Does a four-body molecule of mass ratio 30 lie below its two atoms?

In the 3D continuum and in atomic units, two particles of mass 30 and charge 1 and two of mass 1 and charge −1 interact by Coulomb forces alone. No exchange symmetry is imposed. Bound E, the bottom of the spectrum at zero total momentum.

Final and intermediate bounds are rounded outwards (lower ones down, upper ones up), with their coefficients rounded in the safe direction. Percentages come from the printed bounds, and any after "at least" is rounded down.

1. Hylleraas and Ore's state. Call the positive particles 3 and 4, a distance R apart. Take ψ = φ + χ, with φ = exp(−(12r₁₃ + r₁₄ + 12r₂₄ + r₂₃)/2) and χ the same with 1 and 2 swapped. ψ is also unchanged by swapping 3 with 4, or (1, 2) with (3, 4). So the two repulsions, the four attractions and the four ⟨p²⟩ are each equal, and χ² counts as φ². At fixed R the integrals over 1 and 2 factor into convolutions, here divided by 4π.
For φ², in units of 2/2924207, e^(−12r) with e^(−r) gives f = −(48/R − 1716)e^(−R) + (48/R + 143)e^(−12R). A factor 1/r on the first gives g = −(143/R − 20449/2)e^(−R) + (143/R)e^(−12R) and one on the second gives h = (1716/R)e^(−R) − (1716/R + 20449/2)e^(−12R).
The norm is ∫f²R² ≈ 697241, each repulsion is ∫f²R = 385299937/576 + 2304·ln(169/48) ≈ 671824, and the attractions are ∫fgR² ≈ 4210530 and ∫fhR² ≈ 673690. By parts, each p² gives (12∫fgR² + ∫fhR²)/2 ≈ 25600000.
For φχ, in units of 1/13182, e^(−13r/2) with e^(−13r/2) gives f = (12 + 78R + 169R²)e^(−13R/2). A factor 1/r on the first gives g = (78 + 507R)e^(−13R/2).
The norm is ∫f²R² = 4752/2197, each repulsion is ∫f²R = 1200/169, and the attractions are ∫fgR² = 1512/169. With θ the angle at 1, ∇₁φ·∇₁χ = (6 + (145/4)·cos θ)φχ, and by parts 1 + cos θ averages like 4/(13r₁₃). So each p² gives (145/13)∫fgR² − (121/4)∫f²R² = 75492/2197.
Adding them with the weights 1 and (1331/12)², the squared ratio of their units, ⟨pᵢ²⟩ ≤ 35.9505 for all four, and the four attractions less the two repulsions are at least 12.0057. As Σ 1/(2mᵢ) = 31/30, the best dilation gives E ≤ −12.0057²/(4·(31/30)·35.9505) ≤ −0.9699.

2. Equal shares. Drop the repulsions, and let each particle split its kinetic energy equally among its attractive pairs. Each of the 4 pairs is a hydrogen atom, ak² − 1/r ≥ −1/(4a), where k is conjugate to r and a = 1/120 + 1/4 = 31/120. So E ≥ −4/(4·(31/120)) = −120/31 ≥ −3.8710.

3. Tuned shares. Write the momenta as Q/2 + uᵢ for the positive particles and −Q/2 + vⱼ for the negative ones, where Σ uᵢ = Σ vⱼ = 0. Let S = Σ uᵢ² and S′ = Σ vⱼ². The commutators of rᵢⱼ with uᵢ, −vⱼ and Q are 1/2, 1/2 and 1 times the canonical one. The kinetic energy is S/60 + S′/2 + 31Q²/120. Since (1/2)·0.166 + (1/2)·0.909 + 0.4625 = 1, k = 0.166uᵢ − 0.909vⱼ + 0.4625Q is conjugate to rᵢⱼ, and Σ k² ≤ 0.055112S + 1.6526S′ + 0.85563Q². With a = 0.301, aΣ k² is at most the kinetic energy, term by term, so E ≥ −4/(4·0.301) = −1000/301 ≥ −3.3223.

4. Onsager's argument. Split 1/r = w + s with s = δ/(e^(δr) − 1). At wavenumber cδ, w's Fourier transform is proportional to 1/c² − Σ 2n/(n² + c²)², which is positive (Mathieu). So Σ qᵢqⱼw ≥ 0 with i = j included, and w(0) = δ/2. The w terms of all pairs are at least −(2 + 2)δ/4. Of the s terms keep only the attractions, with the last step's a and Hulthén's ak² − s ≥ −(1 − aδ)²/(4a):
E ≥ −4(1 − 0.301δ)²/(4·0.301) − δ ≥ −3.3223 + δ − 0.301δ². At δ = 1.7, E ≥ −2.4922.

Result: −2.4922 ≤ E ≤ −0.9699. Relative to the binding of two separate atoms, 30/31, the gaps are 300% (equal shares), 243% (tuned shares) and 157% (Onsager). Two separate atoms of reduced mass 30/31 have the energy −30/31. The trial state is at least 0.22% lower, so the system can't split that way (an ion and a free particle aren't examined). Both energies scale with the reduced mass, so that holds at every mass ratio.